Certified correlations of the spin-(1, ½) XX chain with rhombic anisotropy

Each cell n ∈ ℤ has spins aₙ and bₙ of lengths 1 and ½ (ħ = 1), and

H = Σₙ [aˣₙbˣₙ + aʸₙbʸₙ + bˣₙaˣₙ₊₁ + bʸₙaʸₙ₊₁ − [(aˣₙ)² − (aʸₙ)²]].

Bound the mean of O = aˣₙbˣₙ + aʸₙbʸₙ, averaged over n, in every ground state, and then other correlations.

Bounds, including those on probabilities, are rounded outwards (lower ones down, upper ones up). Widths and probabilities come from the printed bounds.

The spectrum of O runs from about −0.707 to about 0.707. A matrix-product state of bond dimension χ = 16 has energy at most U = −1.6613 per cell. A ground state of H is a trial state for H + tΣₙO, so if that operator's energy is at least L(t), then t⟨O⟩ ≥ L(t) − U.

For t = 0.5, that operator is the sum of the translates of

K = aˣ₂bˣ₂ + aʸ₂bʸ₂ + 0.5 (aˣ₃bˣ₃ + aʸ₃bʸ₃) + 0.25 (bˣ₁aˣ₂ + bʸ₁aʸ₂) + 0.75 (bˣ₂aˣ₃ + bʸ₂aʸ₃) − 0.5 [(aˣ₂)² − (aʸ₂)²] − 0.5 [(aˣ₃)² − (aʸ₃)²].

The sectors of K begin at −1.928 for even parity under Π(−1)^(s − m) and −1.928 for odd. So ⟨O⟩ ≥ (−1.928 + 1.6613)/0.5 ≥ −0.534.

For t = −0.5, take

K = 0.5 (aˣ₁bˣ₁ + aʸ₁bʸ₁) + bˣ₁aˣ₂ + bʸ₁aʸ₂ − 0.3 [(aˣ₁)² − (aʸ₁)²] − 0.7 [(aˣ₂)² − (aʸ₂)²].

The sectors of K begin at −1.4412 for even parity and −1.4412 for odd. So ⟨O⟩ ≤ (−1.442 + 1.6613)/(−0.5) ≤ −0.438.

Averaged over translations, any state's density matrix on the consecutive sites a₁, b₁, a₂, b₂, a₃, b₃ (written a₁…b₃) has equal marginals on its first and last four spins. Minimizing the energy over all such matrices, at round values of t picked with hindsight from the optimization below, gives:

t | L(t) | ⟨O⟩
−0.5 | −1.428 | ≤ −0.466
−0.2 | −1.5658 | ≤ −0.477
−0.1 | −1.6137 | ≤ −0.476
0.1 | −1.7124 | ≥ −0.511
0.2 | −1.7630 | ≥ −0.509
0.5 | −1.920 | ≥ −0.518

With t optimized for each side, and shown rounded, the interval closes as follows. Each row rests on separate certificates, which are not printed. Widths are fractions of the operator's spectral range.

best cluster tried of each length, by L(0) | L(0) | best t (lower, upper) | ⟨O⟩ | width | time
a₁b₁a₂ | −1.687 | 1.14, −0.67 | −0.564 to −0.445 | 8.4% | 0.03 s
a₁…b₂ | −1.681 | 0.86, −0.62 | −0.553 to −0.446 | 7.6% | 0.04 s
b₁…b₃ | −1.6652 | 0.31, −0.278 | −0.521 to −0.470 | 3.6% | 0.09 s
a₁…b₃ | −1.6626 | 0.17, −0.166 | −0.509 to −0.478 | 2.2% | 1 s

Without any U, a₁…b₃ allows −0.708 to 0.708; with U = −1.618 (χ = 1), −0.574 to −0.395; with U = −1.66064 (χ = 2), −0.512 to −0.474.

The same method bounds other means. The last two columns, from the density matrix that gives L(0) and from the trial state, are uncertified.

operator | spectral range | proved on a₁…b₃ | width | at L(0) | trial state
aˣₙbˣₙ + aʸₙbʸₙ | 1.414 | −0.509 to −0.478 | 2.2% | −0.494 | −0.493
(aˣₙ)² − (aʸₙ)² | 2 | 0.650 to 0.700 | 2.5% | 0.675 | 0.676
(aᶻₙ)² | 1 | 0.681 to 0.726 | 4.5% | 0.704 | 0.703
aˣₙbˣₙ | 1 | −0.455 to −0.433 | 2.2% | −0.445 | −0.446
aᶻₙbᶻₙ | 1 | −0.087 to −0.054 | 3.3% | −0.071 | −0.068
aʸₙbʸₙ | 1 | −0.061 to −0.037 | 2.4% | −0.049 | −0.047
aˣₙaˣₙ₊₁ | 2 | 0.773 to 0.847 | 3.7% | 0.812 | 0.816
aᶻₙaᶻₙ₊₁ | 2 | −0.019 to 0.028 | 2.4% | 0.004 | 0.0004
aʸₙaʸₙ₊₁ | 2 | −0.004 to 0.018 | 1.1% | 0.007 | 0.008

These averages over n have consequences. The spin aₙ has z component 0 with mean probability 27.4 to 31.9%. The signs of ⟨aᶻₙaᶻₙ₊₁⟩ and ⟨aʸₙaʸₙ₊₁⟩ stay open.